Adsorbed layer on the honeycomb lattice, with a hard core, V₇, V₈ and V₉

The infinite honeycomb lattice consists of the integer points (x, y) with x − y not divisible by 3, with metric R² = x² + xy + y². Each site has an occupation n = 0 or 1, and H = Σ V nᵢnⱼ, counting each pair once, with couplings labelled by symmetry class. No two particles may form a pair of class 1, 2, 3, 4, 5 or 6. The particles model adatoms on the threefold hollows of a close-packed layer, ignoring any lower symmetry of the substrate.

class | R² | example | pairs per site
1 | 1 | (1,0) to (0,1) | 3/2
2 | 3 | (2,0) to (0,1) | 3
3 | 4 | (−1,0) to (1,0) | 3/2
4 | 7 | (−2,0) to (0,1) | 3
5 | 9 | (−2,0) to (1,0) | 3
6 | 12 | (−2,0) to (0,2) | 3
7 | 13 | (4,0) to (0,1) | 3
8 | 16 | (−2,0) to (2,0) | 3/2
9 | 19 | (−2,0) to (1,2) | 3

Bound the least energy per site E₀ at each coverage θ from 0 to close packing, for (V₇, V₈, V₉) = (5, 3, 2), (8, 2, 7), (−6, 5, 3), (5, 1, 5) and (3, −2, −2).

With spatial averages θ = ⟨n⟩ and P = ⟨nᵢnⱼ⟩, the energy per site is E = 3V₇P₇ + (3/2)V₈P₈ + 3V₉P₉. An inequality that holds in every state of a small cluster can be averaged over all the cluster's symmetry images. That makes it a linear constraint on these moments in any configuration, periodic or not. Below, a, b, c, … are the values on a cluster's sites, in order, and brackets give the classes of their pairs. Coexisting domains of two structures attain the chord between their points (θ, E). Kanamori's method proves a chord to be E₀ by writing E minus the chord as a sum of nonnegative terms.

For (5, 3, 2), E = 15P₇ + (9/2)P₈ + 6P₉. A search of periodic cells suggests these structures, with moments (θ, P₇, P₈, P₉):
I: the empty lattice; (0, 0, 0, 0); E = 0
II: particles only where 4x − y ≡ 2 mod 21 (14-site √7×√7 cell); (1/14, 0, 0, 0); E = 0
III: particles only where 4x − y ≡ 1, 17 mod 33 (22-site cell); (1/11, 1/33, 1/33, 1/66); E = 15/22

Chord I–II is exact, as E = 15P₇ + (9/2)P₈ + 6P₉ ≥ 0.
On the 10-site cluster a (0,−1), b (4,−1), c (−1,0), d (4,0), e (−1,1), f (3,1), g (0,2), k (1,2), l (−1,3), m (1,3), add these lines, whose means follow the arrows:
  a + b → 2θ
  −(ak + al + bg + bm) → −4P₇
  −2ab → −2P₈
  cm + dl − (af + be) → 0, in class 9
  am + bl − (ad + bc) → 0, in a further class 10, with R² = 21
Over 32 allowed states the least sum is 0, so L₁ = θ − 2P₇ − P₈ ≥ 0.
On the 13-site cluster a (2,−2), b (3,−2), c (0,−1), d (1,−1), e (3,−1), f (−1,0), g (1,0), k (2,0), l (−1,1), m (0,1), o (2,1), p (0,2), r (1,2) [72 pairs excluded; ar, bl, bp, cr, ef, fo in class 7], the integer N = a+b+c+d+e+f+g+k+l+m+o+p+r has ⟨N⟩ = 13θ and ⟨N²⟩ = 13θ + 12P₇, so (N−1)(N−2) ≥ 0 gives L₂ = 1 − 13θ + 6P₇ ≥ 0.
On a (2,−2), b (0,−1), c (1,−1), d (3,−1), e (−1,0), f (1,0), g (2,0), k (−1,1), l (0,1), m (2,1), o (−2,2), p (0,2), r (1,2), s (−1,3) [81 pairs excluded; ar, br, bs, de, em, mo in 7; ao, ds in 8; as, do in 9], N = a+b+c+d+e+f+g+k+l+m+o+p+r+s has ⟨N⟩ = 14θ and ⟨N²⟩ = 14θ + 12P₇ + 4P₈ + 4P₉, so (N−1)(N−2) ≥ 0 gives L₃ = 1 − 14θ + 6P₇ + 2P₈ + 2P₉ ≥ 0.
Chord II–III is not proved: E − (35θ − 58/23) = (3/46)L₁ + (11/46)L₂ + (105/46)L₃ + (33/23)P₉ ≥ 0 falls 1/46 short, at moments (2/23, 1/46, 1/23, 0) for which no structure was found.
On a (0,−2), b (1,−1), c (1,0), d (2,0), e (−3,1), f (−3,2), g (0,2), k (1,2), add:
  2f + e → 3θ
  −(ce + eg) − 2(af + bf) → −6P₇
  −2fk → −2P₈
  −2df → −2P₉
  2ak − (de + ek) → 0, in class 10
Over 20 allowed states the least sum is 0, so L₄ = 3θ − 6P₇ − 2P₈ − 2P₉ ≥ 0.
Also 1/11 − θ = (1/11)L₃ + (1/11)L₄, so III is close-packed.

A linear program at fixed θ also bounds E₀, starting from the range that the one-site moment leaves each term alone (Fréchet's inequalities). The table gives its bound at the θ of II and III as larger clusters are admitted, and the worst gap there, relative to |E| = 15/22 of III.

θ | 1/14 | 1/11 | gap
each term alone (Fréchet) | 0 | 0 | 100%
plus L on ≤ 8 sites | 0 | 0 | 100%
plus L on ≤ 10 sites | 0 | 0 | 100%
plus L on ≤ 13 sites | 0 | 5/11 | 33%
plus L on ≤ 14 sites | 0 | 15/22 | 0

For (8, 2, 7), E = 24P₇ + 3P₈ + 21P₉. The candidates are:
I: θ = 0, E = 0
II: θ = 1/14, E = 0
IV: particles only where 4x − y ≡ 1, 17 mod 36 (24-site cell); (1/12, 1/72, 1/18, 0); E = 1/2
III: θ = 1/11, E = 25/22

Chord I–II is exact, as E = 24P₇ + 3P₈ + 21P₉ ≥ 0.
On a (0,−2), b (2,−2), c (3,−2), d (0,−1), e (1,−1), f (3,−1), g (−2,0), k (−1,0), l (1,0), m (2,0), o (−1,1), p (0,1), r (2,1), s (−2,2), t (0,2), u (1,2), add:
  g − (a + b + c + d + e + f + k + l + m + o + p + r + s + t + u) → −14θ
  af + bu + co + ct + du + fk + kr + rs → 8P₇
  at + bs − gm → P₈
  ar + fs − (cg + gu) → 0, in class 9
  au + cs − (fg + gr) → 0, in class 10
Over 36 allowed states the least sum is −1, so L₅ = 1 − 14θ + 8P₇ + P₈ ≥ 0.
Chord II–IV is exact, as E − (42θ − 3) = 3L₅ + 21P₉ ≥ 0.
Chord IV–III is not proved: E − (84θ − 153/23) = (183/23)L₁ + (27/23)L₂ + (126/23)L₃ + (231/23)P₉ ≥ 0 falls 7/46 short, at moments (2/23, 1/46, 1/23, 0) for which no structure was found.
So at chemical potential μ the ground state has θ = 1/14 for 0 < μ < 42. This leaves out the structures next to an unproved chord. At θ = 1/11 the linear program's bound, with Fréchet's inequalities always kept, drops from 12/11 to 19/22 without L₁ and 9/11 without L₃. No other single L matters there.

For (−6, 5, 3), E = −18P₇ + (15/2)P₈ + 9P₉. The candidates are:
I: θ = 0, E = 0
V: particles only where 2x + 7y ≡ 1, 14 mod 36 (24-site cell); (1/12, 1/24, 0, 0); E = −3/4
III: θ = 1/11, E = −2/11

Chord I–V is exact, as E + 9θ = 9L₁ + (33/2)P₈ + 9P₉ ≥ 0.
On a (0,−2), b (2,−2), c (0,−1), d (1,−1), e (−2,0), f (−1,0), g (1,0), k (2,0), l (−1,1), m (0,1), o (−2,2), p (0,2) [63 pairs excluded; ap, bo, ek in 8], N = a+b+c+d+e+f+g+k+l+m+o+p has ⟨N⟩ = 12θ and ⟨N²⟩ = 12θ + 6P₈, so (N−1)(N−2) ≥ 0 gives L₆ = 1 − 12θ + 3P₈ ≥ 0.
On a (2,−2), b (3,−2), c (0,−1), d (1,−1), e (3,−1), f (4,−1), g (−1,0), k (1,0), l (2,0), m (4,0), o (−1,1), p (0,1), r (2,1), s (3,1), t (0,2), u (1,2), v (−1,3), w (1,3), add:
  −(a + b + d + e + k + l + o + p + r + s + t + u + v + w) → −14θ
  as + au + bo + bt → 4P₇
  dw + ev + os → 3P₈
  av + bw + gw + mv → 4P₉
  aw + bv − (cm + fg) → 0, in class 10
Over 54 allowed states the least sum is −1, so L₇ = 1 − 14θ + 4P₇ + 3P₈ + 4P₉ ≥ 0.
Chord V–III is exact, as E − (75θ − 7) = (27/2)L₁ + (19/4)L₆ + (9/4)L₇ ≥ 0.
So θ = 1/12 for −9 < μ < 75.

For (5, 1, 5), E = 15P₇ + (3/2)P₈ + 15P₉. The candidates are:
I: θ = 0, E = 0
II: θ = 1/14, E = 0
VI: particles only at (5,−3), (0,1), (5,1), (1,5), with periods (9,0), (0,9) (54-site 3√3×3√3 cell); (2/27, 0, 1/27, 0); E = 1/18
IV: θ = 1/12, E = 7/24
III: θ = 1/11, E = 8/11

Chord I–II is exact, as E = 15P₇ + (3/2)P₈ + 15P₉ ≥ 0.
Chord II–VI is exact, as E − (21θ − 3/2) = (3/2)L₅ + 3P₇ + 15P₉ ≥ 0.
On a (0,−2), b (2,−2), c (3,−2), d (5,−2), e (0,−1), f (1,−1), g (3,−1), k (4,−1), l (−1,0), m (1,0), o (2,0), p (4,0), r (−1,1), s (0,1), t (2,1), u (3,1), v (−2,2), w (0,2), β (1,2), γ (3,2), add:
  −(e + k + r + u) − 4(b + c + f + g + l + m + o + p + s + t + w + β) → −52θ
  4(bu + bβ + cr + cw + eβ + fp + gl + kw + lt + ps) → 40P₇
  −2(ek + ru) → −4P₈
  −2(eu + kr) → −4P₉
  2(aβ + bγ + cv + dw) + ep + kl + lu + pr − 3(ak + de + rγ + uv) → 0, in class 10
  4lp − 2(ad + vγ) → 0, in a further class 11, with R² = 25
Over 80 allowed states the least sum is −4, so L₈ = 1 − 13θ + 10P₇ − P₈ − P₉ ≥ 0.
Chord VI–IV is exact, as E − ((51/2)θ − 11/6) = (5/3)L₅ + (1/6)L₈ + (91/6)P₉ ≥ 0.
Chord IV–III is not proved: E − ((115/2)θ − 106/23) = (201/46)L₁ + (61/23)L₂ + (45/23)L₇ + (165/23)P₉ ≥ 0 falls 5/46 short, at moments (2/23, 1/46, 1/23, 0) for which no structure was found.
So θ = 1/14 for 0 < μ < 21 and θ = 2/27 for 21 < μ < 51/2. This leaves out the structures next to an unproved chord.

For (3, −2, −2), E = 9P₇ − 3P₈ − 6P₉. The candidates are:
I: θ = 0, E = 0
VII: particles only where 7x − y ≡ 1, 20 mod 45 (30-site cell); (1/15, 0, 0, 1/30); E = −1/5
IV: θ = 1/12, E = −1/24
III: θ = 1/11, E = 1/11

On a (2,−2), b (1,0), c (5,0), d (0,2) [ab, ad, bd excluded; bc in 8; ac, cd in 9], N = a+b−c+d has ⟨N⟩ = 2θ and ⟨N²⟩ = 4θ − 2P₈ − 4P₉, so N(N−1) ≥ 0 gives L₉ = θ − P₈ − 2P₉ ≥ 0.
Chord I–VII is exact, as E + 3θ = 3L₉ + 9P₇ ≥ 0.
On a (2,−2), b (3,−2), c (0,−1), d (1,−1), e (3,−1), f (4,−1), g (−1,0), k (1,0), l (2,0), m (4,0), o (0,1), p (2,1), r (3,1), s (0,2), t (1,2), u (3,2), v (1,3), w (2,3), β (−1,4), γ (0,4), add:
  d + v − (a + b + e + f + k + l + m + o + p + r + s + t + u + w) → −12θ
  ar + at + bs + dm + eg + ew + fs + fv + kw + mo + ou + rβ → 12P₇
  bu − gβ − 3dv → −3P₈
  −(bv + du) − 2(dβ + gv) → −6P₉
  au + bw + cm + fg + fγ + mβ − (av + dw) − 2(cv + dγ) → 0, in class 10
  aw − cγ → 0, in class 11
Over 92 allowed states the least sum is −1, so L₁₀ = 1 − 12θ + 12P₇ − 3P₈ − 6P₉ ≥ 0.
On a (2,−2), b (3,−2), c (0,−1), d (1,−1), e (3,−1), f (4,−1), g (−1,0), k (1,0), l (2,0), m (4,0), o (−1,1), p (0,1), r (2,1), s (3,1), t (−2,2), u (0,2), v (1,2), w (3,2), β (−1,3), γ (1,3), ζ (2,3), η (0,4), add:
  4β + o + γ − (a + b + d + e + f + g + k + l + m + p + r + s + u + v + ζ) → −9θ
  as + av + bu + dm + eg + eζ + fu + gr + kζ + mp − (cβ + oη + tγ + wβ) → 6P₇
  −(dγ + os) − 4eβ → −6P₈
  −(bγ + fo + gγ + oζ) − 4(aβ + mβ) → −12P₉
  aw + bt + bζ + cm + dζ + fg + fη + gs − (cγ + ow) − 3(bβ + fβ) → 0, in class 10
  aζ + gm − (cη + tw) → 0, in class 11
  gζ − cw → 0, in a further class 12, with R² = 27
Over 118 allowed states the least sum is −1, so L₁₁ = 1 − 9θ + 6P₇ − 6P₈ − 12P₉ ≥ 0.
Chord VII–IV is exact, as E − ((19/2)θ − 5/6) = (2/3)L₁₀ + (1/6)L₁₁ ≥ 0.
Chord IV–III is exact, as E − ((35/2)θ − 3/2) = L₁ + L₅ + (1/2)L₁₁ ≥ 0.
So θ = 1/15 for −3 < μ < 19/2 and θ = 1/12 for 19/2 < μ < 35/2.

The searches whose results were kept took 0.5 s, with candidate clusters and inequalities already listed.